Spin-3/2 Ising model on the checkerboard lattice, with J₁, J₂, J₂′, J₃, h and D

The infinite checkerboard lattice consists of the integer points (x, y) with x + y odd, with metric R² = x² + y². Only symmetries that also keep the grid of points with x and y both even count. Each site has a doubled spin S = ±1 or ±3, and H = Σ J SᵢSⱼ + Σ D Sᵢ² − Σ h Sᵢ, counting each pair once, with couplings labelled by symmetry class.

class | R² | example | pairs per site
1 | 2 | (1,0) to (0,1) | 2
2 | 4 | (−1,0) to (1,0) | 1
2′ | 4 | (0,1) to (2,1) | 1
3 | 8 | (−1,0) to (1,2) | 2

Bound the ground-state energy per site, E₀, for (J₁, J₂, J₂′, J₃, h, D) = (12, −10, 11, 6, 135, 19), (20, 9, −22, 6, 166, 38), (8, 5, 4, 1, 115, 13), (12, 5, 5, 1, 158, 17), (6, 3, 3, 1, 12, 1), (5, 4, 5, 2, 70, 3) and (5, 2, 4, 1, 101, 2).

With spatial averages M = ⟨S⟩, Q = ⟨S²⟩ and C = ⟨SᵢSⱼ⟩, the energy per site is E = 2J₁C₁ + J₂C₂ + J₂′C₂′ + 2J₃C₃ − hM + DQ. An inequality that holds in every state of a small cluster can be averaged over all the cluster's symmetry images. That makes it a linear constraint on these moments in any configuration, periodic or not. Below, a, b, c, … are the values on a cluster's sites, in order, and brackets give the classes of their pairs. Each step adds a constraint that the last optimum violates, and minimizes E again. The steps were picked from a wider search, with the final certificate known.

For (12, −10, 11, 6, 135, 19), E = −135M + 19Q + 24C₁ − 10C₂ + 11C₂′ + 12C₃. Term by term, E ≥ −899 at the moments (M, Q, C₁, C₂, C₂′, C₃) = (3, 1, −9, 9, −9, −9).
On the site a (1,0), ⟨(a−2)²⟩ = 4 − 4M + Q ≥ 1, as the sum is odd, so L₁ = 3 − 4M + Q ≥ 0. It was −8 at the last optimum; now linear programming gives E ≥ −747 at (3, 9, −9, 9, −9, −9).
On (0,1), (2,1) [in class 2′], (a+b−1)² ≥ 1 gives L₂ = −2M + Q + C₂′ ≥ 0. It was −6; now E ≥ −681 at (3, 9, −9, 9, −3, −9).
On (−1,0), (1,2) [in class 3], −3a − 3b + ab ≥ −9 in all 4² states, so L₃ = 9 − 6M + C₃ ≥ 0. It was −18; now E ≥ −465 at (3, 9, −9, 9, −3, 9).
On the square a (1,0), b (0,1), c (2,1), d (1,2) [ab, ac, bd, cd in class 1; ad, bc in 2′], ⟨(a+b+c+d−3)²⟩ = 9 − 24M + 4Q + 8C₁ + 4C₂′ ≥ 1, so L₄ = 2 − 6M + Q + 2C₁ + C₂′ ≥ 0. It was −28; now E ≥ −224 at (0, 1, −6, 9, 9, −9).
On (−1,0), (1,0) [in class 2], (a−b+1)² ≥ 1 gives L₅ = Q − C₂ ≥ 0. It was −8; now E ≥ −166 at (0, 9, −9, 9, 7, −9).
On (−1,0), (1,0), (1,2) [ab in 2; bc in 2′; ac in 3], (3a−2b+c−1)² ≥ 1 gives L₆ = −2M + 7Q − 6C₂ − 2C₂′ + 3C₃ ≥ 0. It was −32; now E ≥ −150 at (0, 9, −1, 9, −9, −9).
On the square a (1,0), b (0,1), c (2,1), d (1,2), add these lines, whose means follow the arrows:
  −3(a + b + c + d) → −12M
  ab + ac + bd + cd → 4C₁
  ad + bc → 2C₂′
Over 4⁴ states the least sum is −18, so L₇ = 9 − 6M + 2C₁ + C₂′ ≥ 0. It was −2; now E ≥ −285/2 at (1/2, 7, 0, 7, −6, −6).
The certificate is E + 285/2 = (1/6)L₂ + (41/4)L₃ + (33/4)L₄ + (13/2)L₅ + (7/12)L₆ + (15/4)L₇, in which no term is negative. From above, a search of periodic cells suggests S = −3 at (1,0), (3,0); S = −1 at (0,1), (0,3); otherwise S = +3, with periods (4,0), (0,4) (8-site 2×2 cell). Per cell SᵢSⱼ sums to 0 over 16, 56 over 8, −48 over 8 and −96 over 16 pairs, which matches the optimum, so E₀ = −285/2.
Relative to the ordering energy (a uniformly random configuration’s energy minus this one’s), 95 + 285/2 = 475/2, the gap went 319%, 255%, 227%, 136%, 34%, 9.9%, 3.2%, 0, and dropping one constraint reopens it to 0.16% (L₂), 63% (L₃), 15% (L₄), 6.6% (L₅), 8.2% (L₆) or 3.2% (L₇). For general couplings the multipliers are (8J₂′ + 12J₃ − 2J₁ − h)/6 on L₂, (h − 4J₁ − 2J₂′ − 4J₃)/4 on L₃, (4J₂ − 6J₂′ − 12J₃ + h + 4D)/4 on L₄, (h − 4J₁ − 2J₂ − 2J₂′ − 12J₃)/2 on L₅, (4J₁ + 2J₂′ + 12J₃ − h)/12 on L₆ and (4J₁ − 4J₂ + 6J₂′ + 12J₃ − h − 4D)/4 on L₇. Varying h alone, the proof holds for 122 ≤ h ≤ 136.

For (20, 9, −22, 6, 166, 38), E = −166M + 38Q + 40C₁ + 9C₂ − 22C₂′ + 12C₃. With L₁ to L₇, E ≥ −589 at (0, 1, −6, −9, 9, −9).
On the sites of L₂, (a−b+1)² ≥ 1 gives L₈ = Q − C₂′ ≥ 0. It was −8; now E ≥ −405 at (0, 9, −9, −9, 9, −9).
On the square a (0,−1), b (−1,0), c (1,0), d (0,1) [ab, ac, bd, cd in 1; ad, bc in 2], ⟨(a+b+c+d−5)²⟩ = 25 − 40M + 4Q + 8C₁ + 4C₂ ≥ 1, so L₉ = 6 − 10M + Q + 2C₁ + C₂ ≥ 0. It was −12; now E ≥ −297 at (0, 9, −9, 3, 9, −9).
On the square a (−1,0), b (1,0), c (−1,2), d (1,2) [ab, cd in 2; ac, bd in 2′; ad, bc in 3], ⟨(b+c−a−d+1)²⟩ = 1 + 4Q − 4C₂ − 4C₂′ + 4C₃ ≥ 1, so L₁₀ = Q − C₂ − C₂′ + C₃ ≥ 0. It was −12; now E ≥ −1029/5 at (−6/5, 9, −9, −9, 9, −9).
On the sites of L₉, ⟨(a+b+c+d−3)²⟩ = 9 − 24M + 4Q + 8C₁ + 4C₂ ≥ 1, so L₁₁ = 2 − 6M + Q + 2C₁ + C₂ ≥ 0. It was −44/5; now E ≥ −125 at (1, 9, −1, −3, 9, −3).
On the square a (0,−1), b (−1,0), c (1,0), d (0,1), add:
  −3(a + b + c + d) → −12M
  ab + ac + bd + cd → 4C₁
  ad + bc → 2C₂
Over 4⁴ states the least sum is −18, so L₁₂ = 9 − 6M + 2C₁ + C₂ ≥ 0. It was −2; now E ≥ −117 at (1, 7, 0, −3, 7, −3).
The certificate is E + 117 = L₃ + 11L₈ + 10L₉ + 11L₁₀ + 6L₁₁ + 4L₁₂. Take S = −3 at (0,1), (2,1); S = +1 at (1,0), (1,2); otherwise S = +3, with periods (4,0), (0,4) (8-site 2×2 cell). Per cell SᵢSⱼ sums to 0 over 16, −24 over 8, 56 over 8 and −48 over 16 pairs, which matches the optimum, so E₀ = −117.
Relative to the ordering energy, 190 + 117 = 307, the gap went 154%, 94%, 59%, 29%, 2.6%, 0, and dropping one constraint reopens it to 2.0% (L₃), 20% (L₈), 20% (L₉), 25% (L₁₀), 11% (L₁₁) or 2.6% (L₁₂). As M = 1 − (1/4)L₉ + (1/4)L₁₁, any configuration within ε of E₀ has 1 − (1/40)ε ≤ M ≤ 1 + (1/24)ε.

For (8, 5, 4, 1, 115, 13), E = −115M + 13Q + 16C₁ + 5C₂ + 4C₂′ + 2C₃. With L₁ to L₁₂, E ≥ −111 at (3, 9, 6, 3, −3, 9).
On the sites of L₂, (a+b−3)² ≥ 1 gives L₁₃ = 4 − 6M + Q + C₂′ ≥ 0. It was −8; now E ≥ −486/5 at (14/5, 9, 2, 9, 19/5, 39/5).
On (1,0), (0,1) [in class 1], (a+b−3)² ≥ 1 gives L₁₄ = 4 − 6M + Q + C₁ ≥ 0. It was −9/5; now E ≥ −177/2 at (5/2, 9, 2, 6, 2, 6).
On the centred square a (0,−1), b (2,−1), c (1,0), d (0,1), e (2,1) [ac, bc, cd, ce in 1; ad, be in 2; ab, de in 2′; ae, bd in 3], ⟨(a+b+2c+d+e−9)²⟩ = 81 − 108M + 8Q + 16C₁ + 4C₂ + 4C₂′ + 4C₃ ≥ 1, so L₁₅ = 20 − 27M + 2Q + 4C₁ + C₂ + C₂′ + C₃ ≥ 0. It was −15/2; now E ≥ −551/7 at (9/7, 15/7, 11/7, 11/7, 11/7, 1).
On the sites of L₃, (a+b−3)² ≥ 1 gives L₁₆ = 4 − 6M + Q + C₃ ≥ 0. It was −4/7; now E ≥ −393/5 at (7/5, 13/5, 9/5, 9/5, 9/5, 9/5).
The certificate is E + 393/5 = (7/5)L₁ + (16/5)L₉ + (11/5)L₁₃ + (12/5)L₁₄ + (9/5)L₁₅ + (1/5)L₁₆. Take S = +3 where 2x − y ≡ 0 mod 5; otherwise S = +1 (10-site √5×√5 cell). Per cell SᵢSⱼ sums to 36 over 20, 18 over 10, 18 over 10 and 36 over 20 pairs, which matches the optimum, so E₀ = −393/5.
Relative to the ordering energy, 65 + 393/5 = 718/5, the gap went 23%, 13%, 6.9%, 0.080%, 0, and dropping one constraint reopens it to 1.7% (L₁), 7.2% (L₉), 4.7% (L₁₃), 1.1% (L₁₄), 6.9% (L₁₅) or 0.080% (L₁₆). The simpler choice of S = +3 where 3x + y ≡ 1 mod 8; otherwise S = +1 (8-site cell) has moments (3/2, 3, 2, 2, 2, 5/2), so the certificate's nonzero term is L₁₆ = 1/2, and it lies (1/5)·(1/2) = 1/10 above the lower bound.

For (12, 5, 5, 1, 158, 17), E = −158M + 17Q + 24C₁ + 5C₂ + 5C₂′ + 2C₃. With L₁ to L₁₆, E ≥ −1339/11 at (21/11, 71/11, 1, 51/11, 1, 9).
On (1,0), (0,1), (2,1) [ab, ac in 1; bc in 2′], (a+b+c−4)² ≥ 1 gives L₁₇ = 15 − 24M + 3Q + 4C₁ + 2C₂′ ≥ 0. It was −60/11; now E ≥ −843/7 at (17/7, 47/7, 27/7, 27/7, 27/7, 9).
On the sites of L₄, ⟨(a+b+c+d−7)²⟩ = 49 − 56M + 4Q + 8C₁ + 4C₂′ ≥ 1, so L₁₈ = 12 − 14M + Q + 2C₁ + C₂′ ≥ 0. It was −26/7; now E ≥ −113 at (3/2, 3, 2, 2, 2, 5/2).
The certificate is E + 113 = L₁ + 3L₉ + L₁₃ + 6L₁₄ + 2L₁₅ + 2L₁₈. Take S = +3 where 3x + y ≡ 1 mod 8; otherwise S = +1 (8-site cell). Per cell SᵢSⱼ sums to 32 over 16, 16 over 8, 16 over 8 and 40 over 16 pairs, which matches the optimum, so E₀ = −113.
Relative to the ordering energy, 85 + 113 = 198, the gap went 4.4%, 3.8%, 0, and dropping one constraint reopens it to 0.51% (L₁), 5.3% (L₉), 0.76% (L₁₄), 0.51% (L₁₅) or 3.8% (L₁₈). Dropping just L₁₃ costs nothing. For general couplings the multipliers are (h − 8J₁ − 4J₂′ − 6J₃ − 2D)/2 on L₁, J₂ − 2J₃ on L₉, (4J₁ + 2J₂ + 6J₂′ + 6J₃ − h + 4D)/4 on L₁₃, (8J₁ − 2J₂ + 2J₂′ + 6J₃ − h + 4D)/2 on L₁₄, 2J₃ on L₁₅ and (h − 4J₁ − 2J₂ − 2J₂′ − 14J₃ − 4D)/4 on L₁₈. Varying h alone, the proof holds for 156 ≤ h ≤ 162.

For (6, 3, 3, 1, 12, 1), E = −12M + Q + 12C₁ + 3C₂ + 3C₂′ + 2C₃. With L₁ to L₁₈, E ≥ −137 at (−3, 7, −9, −9, −9, −9).
On the sites of L₄, ⟨(a+b+c+d−1)²⟩ = 1 − 8M + 4Q + 8C₁ + 4C₂′ ≥ 1, so L₁₉ = −2M + Q + 2C₁ + C₂′ ≥ 0. It was −14; now E ≥ −99 at (−3, 9, −9, −9, 3, −9).
On the sites of L₄, ⟨(a+b+c+d+1)²⟩ = 1 + 8M + 4Q + 8C₁ + 4C₂′ ≥ 1, so L₂₀ = 2M + Q + 2C₁ + C₂′ ≥ 0. It was −12; now E ≥ −63 at (0, 9, −9/2, 0, 0, −9).
On the sites of L₁₅, ⟨(a+b+2c+d+e−1)²⟩ = 1 − 12M + 8Q + 16C₁ + 4C₂ + 4C₂′ + 4C₃ ≥ 1, so L₂₁ = −3M + 2Q + 4C₁ + C₂ + C₂′ + C₃ ≥ 0. It was −9; now E ≥ −45 at (0, 9, −27/4, 9/2, 9/2, 0).
The certificate is E + 45 = (1/4)L₇ + L₁₂ + (3/4)L₂₀ + 2L₂₁ + (15/4)(9 − Q). Take S = −3 where 3x + y ≡ 1, 3 mod 8; otherwise S = +3 (8-site cell). Per cell SᵢSⱼ sums to −72 over 16, 0 over 8, 0 over 8 and 0 over 16 pairs, and the moments are (0, 9, −9/2, 0, 0, 0), so E₀ = −45.
Relative to the ordering energy, 5 + 45 = 50, the gap went 184%, 108%, 36%, 0, and dropping one constraint reopens it to 4.0% (L₁₂), 7.2% (L₂₀) or 36% (L₂₁). Dropping just L₇ costs nothing. The simpler choice of S = −3 where y ≡ 0 mod 3; S = +3 for 1; otherwise S = +1 (6-site cell) has moments (1/3, 19/3, −3, 5/3, 5/3, −3), so the certificate's nonzero terms are L₇ = 8/3, L₁₂ = 8/3, L₂₀ = 8/3 and 9 − Q = 8/3, and it lies (1/4)·(8/3) + 8/3 + (3/4)·(8/3) + (15/4)·(8/3) = 46/3 above the lower bound.

For (5, 4, 5, 2, 70, 3), E = −70M + 3Q + 10C₁ + 4C₂ + 5C₂′ + 4C₃. With L₁ to L₂₁, E ≥ −98 at (1, 9, 2, −7, −7, −3).
On the sites of L₁₅, ⟨(a+b+c+d+e−6)²⟩ = 36 − 60M + 5Q + 8C₁ + 4C₂ + 4C₂′ + 4C₃ ≥ 1, so L₂₂ = 35 − 60M + 5Q + 8C₁ + 4C₂ + 4C₂′ + 4C₃ ≥ 0. It was −32; now E ≥ −68 at (3/2, 9, 0, 0, 0, 5/2).
On the centred square a (0,−1), b (2,−1), c (1,0), d (0,1), e (2,1), add:
  −6(a + b + c + d + e) → −30M
  ac + bc + cd + ce → 4C₁
  ad + be → 2C₂
  ab + de → 2C₂′
  ae + bd → 2C₃
Over 4⁵ states the least sum is −36, so L₂₃ = 18 − 15M + 2C₁ + C₂ + C₂′ + C₃ ≥ 0. It was −2; now E ≥ −64 at (13/10, 37/5, −3/5, 4/5, 0, 19/10).
On the sites of L₄, ⟨(a+b+c+d−5)²⟩ = 25 − 40M + 4Q + 8C₁ + 4C₂′ ≥ 1, so L₂₄ = 6 − 10M + Q + 2C₁ + C₂′ ≥ 0. It was −4/5; now E ≥ −316/5 at (3/2, 37/5, 3/5, 2/5, 2/5, 5/2).
The certificate is E + 316/5 = (2/5)L₂₂ + (12/5)L₂₃ + L₂₄. Take S = −1 where 2x − y ≡ 1 mod 10; S = +1 for 6; S = −3 for 4, 9; otherwise S = +3 (10-site √5×√5 cell). Per cell SᵢSⱼ sums to 0 over 20, 6 over 10, −6 over 10 and 0 over 20 pairs, and the moments are (6/5, 37/5, 0, 3/5, −3/5, 0), so −316/5 ≤ E₀ ≤ −312/5. The gap, 4/5, comes from L₂₄ = 4/5. The search did not close it.
Relative to the ordering energy, 15 + 312/5 = 387/5, the gap went 46%, 7.2%, 2.1%, 1.0%, and dropping one constraint widens it to 10% (L₂₂), 7.2% (L₂₃) or 2.1% (L₂₄). The simpler choice of S = −3 where 3x + y ≡ 1 mod 8; otherwise S = +3 (8-site cell) has moments (3/2, 9, 0, 0, 0, 9/2), so the certificate's nonzero term is L₂₂ = 8, and it lies (2/5)·8 = 16/5 above the lower bound.

For (5, 2, 4, 1, 101, 2), E = −101M + 2Q + 10C₁ + 2C₂ + 4C₂′ + 2C₃. With L₁ to L₂₄, E ≥ −169 at (3, 9, 8, −1, 5, 9).
On the sites of L₁₄, −3a − 3b + ab ≥ −9 in all 4² states, so L₂₅ = 9 − 6M + C₁ ≥ 0. It was −1; now E ≥ −163 at (3, 9, 9, −3, 5, 9).
On the sites of L₂, −3a − 3b + ab ≥ −9 in all 4² states, so L₂₆ = 9 − 6M + C₂′ ≥ 0. It was −4; now E ≥ −147 at (3, 9, 9, −3, 9, 9).
On the sites of L₅, −3a − 3b + ab ≥ −9 in all 4² states, so L₂₇ = 9 − 6M + C₂ ≥ 0. It was −12; now E ≥ −537/4 at (9/4, 6, 9/2, 9/2, 9/2, 9/2).
On the sites of L₁₅, ⟨(a+b+c+d+e−10)²⟩ = 100 − 100M + 5Q + 8C₁ + 4C₂ + 4C₂′ + 4C₃ ≥ 1, so L₂₈ = 99 − 100M + 5Q + 8C₁ + 4C₂ + 4C₂′ + 4C₃ ≥ 0. It was −6; now E ≥ −132 at (12/5, 33/5, 27/5, 27/5, 27/5, 27/5).
On a cluster of 5 sites, optimized weights (not listed), checked on all 4⁵ states, give L₂₉ = 143 − 120M + 5Q + 8C₁ + 4C₂ + 4C₂′ + 4C₃ ≥ 0. It was −4; now E ≥ −659/5 at (11/5, 37/5, 21/5, 21/5, 21/5, 21/5).
The certificate is E + 659/5 = (2/5)L₃ + (34/5)L₂₅ + (12/5)L₂₆ + (2/5)L₂₇ + (7/20)L₂₈ + (1/20)L₂₉. Take S = −1 where 2x − y ≡ 0 mod 5; otherwise S = +3 (10-site √5×√5 cell). Per cell SᵢSⱼ sums to 84 over 20, 42 over 10, 42 over 10 and 84 over 20 pairs, which matches the optimum, so E₀ = −659/5.
Relative to the ordering energy, 10 + 659/5 = 709/5, the gap went 26%, 22%, 11%, 1.7%, 0.14%, 0, and dropping one constraint reopens it to 0.56% (L₃), 9.8% (L₂₅), 4.7% (L₂₆), 0.56% (L₂₇), 1.5% (L₂₈) or 0.14% (L₂₉). As Q = 37/5 − (4/5)L₃ − (8/5)L₂₅ − (4/5)L₂₆ − (4/5)L₂₇ + (1/5)L₂₉, any configuration within ε of E₀ has 37/5 − 2ε ≤ Q ≤ 37/5 + 4ε.

The searches whose results were kept took 0.8 s.